Sharing out the kinetic energy in LiH₂⁴⁺ as a bent triatomic

Nuclei 1–3, of charges 3, 1, 1, are fixed in the xy plane with R₁₂ = 0.6, R₂₃ = 0.9 and an angle of 90° at 2, which the x axis bisects. An electron in ℝ³, at distances r₁, r₂, r₃ from them, has H = −½Δ − 3/r₁ − 1/r₂ − 1/r₃ in atomic units. How well do fragments of fewer than 3 nuclei bound its ground energy E from below?

Bounds are rounded outwards (lower ones down, upper ones up). Gaps, and the percentages of them closed, come from the printed bounds.

The point group is Cs, and no two sites are equivalent. The distances are
site | to 1 | to 2 | to 3
1 | 0 | 0.6 | 1.08
2 | 0.6 | 0 | 0.9
3 | 1.08 | 0.9 | 0

If H is an average of Hamiltonians with charges on fewer sites, E is at least the average of their ground energies, since H's ground state is a trial state for each of these fragments. Single atoms do best with charge 5 each and the weights 3/5, 1/5 and 1/5, which gives E ≥ −12.5. For more sites, a search with linear programs picks weights, and charges in steps of 0.5. Pairs are certified in spheroidal coordinates.

With nearest-neighbour pairs:
−½Δ − 4/r₁ ≥ −8, weight 1/2
−½Δ − 4/r₁ − 0.5/r₂ (sites 0.6 apart) ≥ −8.823, weight 1/4
−½Δ − 3.5/r₂ − 4/r₃ (sites 0.9 apart) ≥ −12.331, weight 1/4
The charges add up: (1/2)(4) + (1/4)(4) = 3 on {1}; (1/4)(0.5) + (1/4)(3.5) = 1 on {2}; (1/4)(4) = 1 on {3}. So E ≥ −(1/2)(8) − (1/4)(8.823) − (1/4)(12.331) ≥ −9.289.

With all pairs:
−½Δ − 3/r₁ − 2/r₂ (sites 0.6 apart) ≥ −8.037, weight 1/2
−½Δ − 3/r₁ − 2/r₃ (sites 1.08 apart) ≥ −6.473, weight 1/2
The charges add up: (1/2)(3) + (1/2)(3) = 3 on {1}; (1/2)(2) = 1 on {2}; (1/2)(2) = 1 on {3}. So E ≥ −(1/2)(8.037) − (1/2)(6.473) ≥ −7.255.

All 3 nuclei together, with 12 Sturmian shells each, give −7.117 ≤ E ≤ −7.099 in 1.3 s. Gaps are measured from −7.099.
fragments | site sets tried | lower | gap/(−E) | previous gap closed | added time
atoms | 3 | −12.5 | 76% | – | –
nearest-neighbour pairs | 2 | −9.289 | 31% | 59% | 0.2 s
all pairs | 3 | −7.255 | 2.2% | 93% | 0.2 s

By weight, the chosen pairs are 0.840 apart, against 0.860 over all 3 pairs. Searching again without one pair takes −7.255 to −9.289 for {1,3} and −8.936 for {1,2}. The pair bound lets each fragment choose its own state, with these uncertified moments:
state | ⟨−½Δ⟩ | ⟨1/r⟩ at 1 | ⟨1/r⟩ at 2 | ⟨1/r⟩ at 3
{1,2}, charges 3, 2 | 5.11 | 2.99 | 2.09 | –
{1,3}, charges 3, 2 | 4.28 | 2.84 | – | 1.12
all 3 | 4.8 | 3.03 | 1.78 | 1.00